The second Pᵉ level of three bosons on a centre of charge 8, from its neighbours in Z

Three identical spinless bosons of unit mass and charge −1 move around a fixed charge Z = 8. In the continuum and in atomic units, H = Σᵢ(pᵢ²/2 − 8/rᵢ) + Σᵢ<ⱼ 1/rᵢⱼ. The sector Pᵉ has L = 1 and even parity, with multiplets at E₁ ≤ E₂ ≤ …. Separate calculations give lower bounds on Y = E₁ + E₂ for two other values of the attracting charge Z, and for each two orthonormal trial states whose sums have kinetic energy at most T, ⟨Σ1/rᵢ⟩ at least A and repulsion at most B:
Z | Y ≥ | T | A | B
6 | −43.72449 | 43.72380 | 15.21459 | 3.84000
10 | −125.96967 | 125.96824 | 25.90792 | 7.14275
For Z = 8 it's also known that −40.25579 ≤ E₁ ≤ −40.22856.
What do these prove about E₂ at Z = 8, with no new integrals?

Bounds are rounded outwards (lower ones down, upper ones up), with square roots rounded up and Y/Z² down. Gaps come from the printed bounds.

E₂ isn't a minimum over states, but by Ky Fan's principle Y is a minimum over orthonormal pairs (in one component of each multiplet), so each row gives an upper bound T − 8A + B. Shrinking all lengths by s makes that s²T − s(8A − B), whose least value is −(8A − B)²/(4T).
From Z = 6: 8A − B = 117.87672, so Y ≤ −74.15292 as it stands, and Y ≤ −79.44712 at s ≈ 1.3480.
From Z = 10: 8A − B = 200.12061, so Y ≤ −74.15237 as it stands, and Y ≤ −79.48086 at s ≈ 0.7943.

Without repulsion the sector begins with 1s2p3p at −43.55556; 1s2p4p at −42, so Y ≥ −(385/288)Z² ≥ −85.55556. Gaps below are measured from −79.48086, relative to the 6.07470 between these two.

1. In lengths 1/Z, H/Z² has a unit attracting charge and a positive repulsion of strength 1/Z. So Y/Z² can only rise as Z falls, and Y ≥ (4/5)² × (−125.96967) ≥ −80.62059, a gap of 19%.
2. A minimum of linear functions of Z is concave, and lies above its chords. As 8 = (1/2)·6 + (1/2)·10, Y ≥ (1/2)(−43.72449) + (1/2)(−125.96967) ≥ −84.84708, a gap of 88%. Even −(385/288)Z² alone would lose (385/288) × 2 × 2 = 5.35 to this chord, against the 5.37 lost here.
3. Likewise Y/Z² is concave in 1/Z. As 1/8 = (3/8)/6 + (5/8)/10, Y ≥ 64[(3/8)(−1.21456917) + (5/8)(−1.25969670)] ≥ −79.53753, a gap of 0.93%.
4. By the dilation above, √(−Y) is a maximum of the linear functions (ZA − B)/(2√T), so it's convex in Z. Then √(−Y) ≤ (1/2) × 6.6124497 + (1/2) × 11.2236211, and Y ≥ −79.53136, a gap of 0.83%.
5. Its slope never exceeds the limit √(385/288), so Z = 6 alone gives √(−Y) ≤ 6.6124497 + 2 × 1.1562031, and Y ≥ −79.65306, a gap of 2.8%.

Thus −79.53136 ≤ Y ≤ −79.48086, by step 4. Subtracting the opposite bounds on E₁ gives −39.30280 ≤ E₂ ≤ −39.22507, and E₂ − E₁ ≥ 0.92576. Uncertified, an interpolation of separate variational energies at Z = 4, 6, 10 and 18 gives Y ≈ −79.49935, and step 4 with those energies as inputs gives −79.53035. So of the gap of 0.05050, about 0.01849 is in the borrowed trial states, 0.03100 in the chord and 0.00101 in the given lower bounds.